Two-dimensional BC¹⁰⁺ at a bond length of 0.3: a lower bound from the local energy, built term by term

An electron moves in the xz plane around two fixed nuclei on the z axis: A, of charge 6, at z = −0.15, and B, of charge 5, at z = 0.15. Its distances are a from A and b from B. E is the ground-state energy. In atomic units, without the constant Coulomb energy between A and B,
  H = −∇²/2 + V, with V = −6/a − 5/b.
A large variational calculation gives E ≈ −90.7663 (computed), and the continuum starts at 0. The task is to prove a lower bound without a basis set.

The configurations are |a − b| ≤ 0.3 ≤ a + b. Let c = (a² + b² − 0.09)/(2ab), the cosine of the angle between the directions to A and B. The lowest state is unique and has no nodes, so it is a function of a and b. With Δ = ∇²,
  |∇a|² = 1, |∇b|² = 1, ∇a·∇b = c, Δa = 1/a, Δb = 1/b.

The local energy of φ = exp(−S) is
  W = Hφ/φ = V + ΔS/2 − |∇S|²/2.
For any state ψ of this form, integration by parts gives ⟨ψ|H − W|ψ⟩ = ∫|∇ψ − ψ∇φ/φ|²/2 ≥ 0, so E ≥ inf W (Barta's inequality). Here S must be finite inside the region. It may have cusps, but no kink across a line, which would add a delta function to W. W is concave in the coefficients of S, so optimizing them is a convex problem with one constraint for each configuration, and only a few constraints are active. Adding a multiple of f to S changes W at the rate Δf/2 − ∇S·∇f. It can raise the best bound by at most its coefficient times the sum of these rates, weighted by the active constraints' Lagrange multipliers. Limits are for ε → 0⁺. Where W diverges, the constraint is that its leading coefficient is not negative, and the rates are those of that coefficient. The rates use the printed coefficients. Multipliers and optimized values are only computed. The multipliers add up to 1, apart from those where W diverges, and negligible ones are left out. “Proved” means that W ≥ the bound, with its denominators cleared, was verified rigorously for all configurations by Bernstein subdivision. Proved bounds are rounded down, and the gaps and their percentages come from the bounds and E as printed.

Start with S = αa + βb, for which
  W = (α − 12)/(2a) + (β − 10)/(2b) − α²/2 − β²/2 − αβc.
With β = 10 and α = 12, E ≥ −242 is proved, which leaves a gap of 150 to the computed E.
At the optimum, the active constraints are:
  (1) a = 0.1, b = 0.4 (on the axis, on the side of A): W = −α²/2 − αβ − β²/2 + 5α + 5β/4 − 145/2, multiplier 1
  (2) a = 0.3 + ε, b = ε (at B): εW → β/2 − 5, multiplier 42
  (3) a = ε, b = 0.3 + ε (at A): εW → α/2 − 6, multiplier 34
Constraint (1) lies on a = b − 0.3, where
  W = (β − 10)/(2b) − (α + β)²/2 + 5(α − 12)/(10b − 3).

Each new term comes from a scan of simple ones, with constants sized from the variational wave function. Every candidate in turn is added, with all the coefficients roughly optimized, and one is picked by how much of the gap it closes, with a penalty for a long Δf. The other candidates shown are sampled afterwards, favouring those that gain, but leaving out any that beat it or nearly tie. Pairs of the candidates shown are tried too, though some may be skipped. A pair is kept only if it looks clearly better than those tried that include the term picked and have no tiny coefficient. The search also tries dropping a term that it added earlier, or changing any constant in it. These tries are reported only when they are adopted.

Round 1. About 55 candidates are tried for a term γf, including these:
  f = ln(a + b), Δf = 9/(100ab(a + b)²).
  f = ab/(0.3 + a + b), Δf = a/(b(0.3 + a + b)) + b/(a(0.3 + a + b)) + 2c/(0.3 + a + b) − a(3 + 2c)/(0.3 + a + b)² − b(3 + 2c)/(0.3 + a + b)² + 4ab(1 + c)/(0.3 + a + b)³.
  f = a²/(0.05 + a²), Δf = −80(20a² − 1)/(1 + 20a²)³.
  f = (a − b)², Δf = 8 − 2a/b − 2b/a − 4c.
  f = ln(0.2 + (a − b)²), Δf = (9 − 245a² + 490ab − 245b²)/(10ab(1 + 5a² − 10ab + 5b²)²).
  f = ab/(a + b), Δf = −(9ab − 50a⁴ − 50a³b − 50ab³ − 50b⁴)/(50ab(a + b)³).
  f = b²/(0.3 + b), Δf = 4/(0.3 + b) − 5b/(0.3 + b)² + 2b²/(0.3 + b)³.
With all the coefficients optimized again:
  f | rates at (1), (2), (3) | weighted sum | best γ | bound
  ln(a + b) | −84, 1.7, 1.7 | 45 | no gain (meaning under about 1% of what is left to gain)
  ab/(0.3 + a + b) | −8.7, 0.25, 0.25 | 10 | 19 | −107
  a²/(0.05 + a²) | −43, 0, 0 | −43 | no gain
  (a − b)² | −2.3, −0.3, −0.3 | −25 | −7.6 | −103
  ln(0.2 + (a − b)²) | −7.8, −1.0, −1.0 | −84 | −2.2 | −96
  ab/(a + b) | −12, 0.5, 0.5 | 26 | 11 | −117
  b²/(0.3 + b) | −17, 0, 0 | −17 | no gain
Keep ln(0.2 + (a − b)²), so that S = αa + βb + γ ln(0.2 + (a − b)²).
With γ = −2.23, β = 5.4 and α = 7.4, E ≥ −96.3 is proved, which leaves a gap of 5.5.
At the optimum, the active constraints are:
  (1) a = 0.041, b = 0.301 (on the side of A): multiplier 0.96
  (2) a = 0.32, b = 0.02 (on the axis, on the side of B): multiplier 0.04
Constraint (2) lies on a = 0.3 + b, where
  W = (29β − 60γ − 290)/(58b) − (α + β)²/2 + 5(29α + 60γ − 348)/(29(3 + 10b)).

Round 2. About 50 candidates are tried for a term δf, including these:
  f = b²/(0.03 + b²), Δf = 4/(0.03 + b²) − 12b²/(0.03 + b²)² + 8b⁴/(0.03 + b²)³.
  f = ln(0.03 + ab), Δf = −3(9 − 200a² − 200b²)/(ab(3 + 100ab)²).
  f = ab/(a + b).
  f = ln(0.6 + a − b), Δf = 1/(a(0.6 + a − b)) − 1/(b(0.6 + a − b)) + 2(c − 1)/(0.6 + a − b)².
  f = ln(0.02 + (a − b)²), Δf = (9 − 650a² + 1300ab − 650b²)/(ab(1 + 50a² − 100ab + 50b²)²).
With all the coefficients optimized again:
  f | rates at (1), (2) | weighted sum | best δ | bound
  b²/(0.03 + b²) | −4.7, 47 | −2.6 | −0.21 | −95.7
  ln(0.03 + ab) | −22, 85 | −18 | −0.025 | −95.9
  ab/(a + b) | −2.0, 8.5 | −1.6 | −0.30 | −95.8
  ln(0.6 + a − b) | −5.3, −26 | −6.1 | −0.26 | −95.5
  ln(0.02 + (a − b)²) | −16, −130 | −21 | −0.096 | −94.4
Keep ln(0.02 + (a − b)²), so that S = αa + βb + γ ln(0.2 + (a − b)²) + δ ln(0.02 + (a − b)²).
With δ = −0.096, γ = −2.01, β = 5.36 and α = 7.36, E ≥ −94.5 is proved, which leaves a gap of 3.7.
At the optimum, the active constraints are:
  (1) a = 0.061, b = 0.282 (on the side of A): multiplier 0.63
  (2) a = 0.02, b = 0.32 (on the axis, on the side of A): multiplier 0.22
  (3) a = 0.154, b = 0.188 (on the side of A): multiplier 0.12
  (4) a = 0.32, b = 0.02 (on the axis, on the side of B): multiplier 0.03

Round 3. About 45 candidates are tried for a term ηf, including these:
  f = a/(a + b), Δf = −9(a − b)/(100ab(a + b)³).
  f = ln(0.05 + a²), Δf = 80/(1 + 20a²)².
  f = a²/(0.3 + a), Δf = 4/(0.3 + a) − 5a/(0.3 + a)² + 2a²/(0.3 + a)³.
  f = ln(0.02 + a²), Δf = 200/(1 + 50a²)².
  f = ln(a + b).
  f = ab/(1 + a + b), Δf = a/(b(1 + a + b)) + b/(a(1 + a + b)) + 2c/(1 + a + b) − a(3 + 2c)/(1 + a + b)² − b(3 + 2c)/(1 + a + b)² + 4ab(1 + c)/(1 + a + b)³.
With all the coefficients optimized again:
  f | rates at (1), (2), (3), (4) | weighted sum | best η | bound
  a/(a + b) | −13, 21, −8.5, −21 | −5.2 | −0.032 | −94.3
  ln(0.05 + a²) | 9.0, 29, −6.7, −49 | 9.8 | 0.025 | −94.3
  a²/(0.3 + a) | 0.95, 4.2, −0.60, −8.2 | 1.2 | 0.18 | −94.3
  ln(0.02 + a²) | 13, 71, −21, −64 | 19 | 0.0099 | −94.3
  ln(a + b) | −7.6, −14, −4.0, −14 | −8.8 | −0.081 | −93.7
  ab/(1 + a + b) | −0.81, 3.1, −0.55, 3.1 | 0.20 | 3.0 | −94.0
Keep ln(a + b), so that S = αa + βb + γ ln(0.2 + (a − b)²) + δ ln(0.02 + (a − b)²) + η ln(a + b).
With η = −0.08, δ = −0.094, γ = −2.01, β = 5.63 and α = 7.6, E ≥ −93.8 is proved, which leaves a gap of 3.0.
The search went further, but those steps are left out, as each gained little or was not proved.

In all, S = 7.6a + 5.63b − 2.01 ln(0.2 + (a − b)²) − 0.094 ln(0.02 + (a − b)²) − 0.08 ln(a + b)
gives E ≥ −93.8. The gap is 2.0% of the first one, and 3.3% of the binding energy. Optimized, all the terms give −93.7, and leaving out one that was added earlier would give:
  without ln(0.2 + (a − b)²): −135
  without ln(0.02 + (a − b)²): −95.4